²³Na in the p1/2–s1/2–d5/2 shell model with a quadrupole force, spin 5/2

²³Na is modelled as five protons and six neutrons outside an inert ¹²C core, in the finite basis of the orbits 0p1/2, 1s1/2 and 0d5/2 at ε = 0, 3.1 and 3.9 MeV. They interact only through the force −0.4 MeV·(r₁r₂/b²)² P₂(cos θ₁₂) between distinct nucleons, for oscillator orbitals of length b. Bound E, the lowest of the 1,151 levels with spin I = 5/2 and either parity.

After allowing for any numerical error, bounds are rounded outwards (lower ones down, upper ones up). Gaps come from the printed numbers.

Diagonal elements of the interaction V, in MeV:
p1/2–p1/2, J = 0, 1: 0, 0
p1/2–s1/2, J = 0, 1: 0, 0 (T = 0) and 0, 0 (T = 1)
p1/2–d5/2, J = 2, 3: 0, 0 (T = 0) and 0, 0 (T = 1)
s1/2–s1/2, J = 0, 1: 0, 0
s1/2–d5/2, J = 2, 3: 0.16, −0.80 (T = 0) and −0.16, 0.80 (T = 1)
d5/2–d5/2, J = 0…5: −1.12, −0.74, −0.11, 0.46, 0.56, −0.40
Between J = 0 pairs in p1/2, s1/2, d5/2, V ≈ [0, 0, 0; 0, 0, −1.39; 0, −1.39, −1.12].

Average over all determinants of protons (p1/2)² (s1/2)² (d5/2)¹, neutrons (p1/2)² (s1/2)² (d5/2)². Pair counts times means of the unrounded V, isospin 0 then 1, are 3·(−0.400) + 9·0.400 for s1/2–d5/2 and (7/6)·(−0.160) + (11/6)·0.224 for d5/2–d5/2, with a mean of 0 for the other 40 pairs. With Σε = 24.1, this centroid, taken without regard to spin, is 26.72.

H is the sum over 55 pairs of V + (ε₁ + ε₂)/10, whose lowest eigenvalues, with their (J, T), are at least −1.327 (0⁺, 1), −0.783 (3⁺, 0), −0.658 (1⁺, 0) and −0.202 (2⁺, 1). So E ≥ 55·(−1.327) ≥ −72.99. By Sasaki's bound one pair state holds at most (11 − 1)/2 = 5 pairs, so filling the multiplets gives E ≥ 15·(−1.327) + 35·(−0.783) + 5·(−0.658) ≥ −50.60.

Minimizing ⟨H⟩ over two-body density matrices that obey necessary conditions gives a lower bound. Coupled to good angular momentum, the matrix has 30 entries, with ⟨I²⟩ = 35/4 (which fixes the spin only on average) and ⟨T²⟩ ≥ 3/4. D, Q and G require ⟨O†O⟩ ≥ 0 for O = aa, a†a† and a†a, and T1 and T2 require ⟨O†O + OO†⟩ ≥ 0 for a†a†a† and a†a†a, in blocks labelled by the rank, parity and isospin of O. Where a row's optimum clearly violates a block not yet imposed, one is named.
conditions | blocks, largest size | E ≥ | gap | violated eigenvalue | time
D | 16, 3 | −32.40 | 711% | G(1⁺, 0): −11 | 20 ms
DQ | 32, 3 | −12.75 | 441% | G(1⁺, 0): −3.5 | 40 ms
DG | 36, 3 | 13.64 | 79% | Q(1⁺, 0): −0.017 | 30 ms
DQG | 52, 3 | 13.69 | 79% | T2(3/2⁺, 1/2): −0.25 | 40 ms
+T1 | 75, 8 | 17.07 | 32% | T2(3/2⁺, 1/2): −0.16 | 80 ms
+T2 | 102, 24 | 17.89 | 21% | – | 0.2 s
From above, diagonalization in the better parity sector (2,464 states, 0.2 s) gives 19.43. So 17.89 ≤ E ≤ 19.43 MeV, with the lower bound from the +T2 row, whose own certificate isn't printed. Gaps to that upper bound are shares of 7.29 MeV, the trial state's gain below the centroid.

In the trial state, the DQG certificate's squares make up its gap of 5.74 MeV (G 67%, D 33%). Of its 20 G blocks, these matter most. Listed, from unrounded values, are the lowest eigenvalue at the DQ optimum, the MeV lost if the block is dropped, and its squares' value in the trial state.
block | eigenvalue | loss | value
(3⁺, 0) | −2.17 | 2.1 | 0.77
(1⁺, 1) | −1.52 | 1.4 | 0.88
(1⁺, 0) | −3.50 | 0.96 | 0.35
(3⁺, 1) | −0.39 | 0.66 | 1.29
(2⁺, 1) | −0.39 | 0.17 | 0.54

The orbits' occupations (uncertified), and the number of pairs in the fullest J = 0 isotriplet:
optimum | p1/2 | s1/2 | d5/2 | pairs
DQ | 3.00 | 2.00 | 6.00 | 18.67
DQG | 4.00 | 1.94 | 5.06 | 3.00
+T1 | 4.00 | 2.31 | 4.69 | 3.00
+T2 | 3.99 | 2.82 | 4.19 | 2.99
diagonalization | 4.00 | 2.04 | 4.96 | 3.00

The lowest level of each of these spins, with the same H, has these two lower bounds and upper bound:
I | DQG | +T2 | E ≤
1/2 | 13.28 | 17.27 | 19.73
3/2 | 13.42 | 17.46 | 19.12
5/2 | 13.69 | 17.89 | 19.43
7/2 | 14.10 | 18.55 | 20.40
9/2 | 14.68 | 19.45 | 21.19
11/2 | 15.44 | 20.68 | 22.76
13/2 | 16.43 | 22.21 | 23.27
These figures can't order I = 1/2, 5/2 or 7/2 against I = 3/2. Above the I = 3/2 level, I = 9/2 lies at 0.33 to 3.73, I = 11/2 lies at 1.56 to 5.30 and I = 13/2 lies at 3.09 to 5.81 MeV.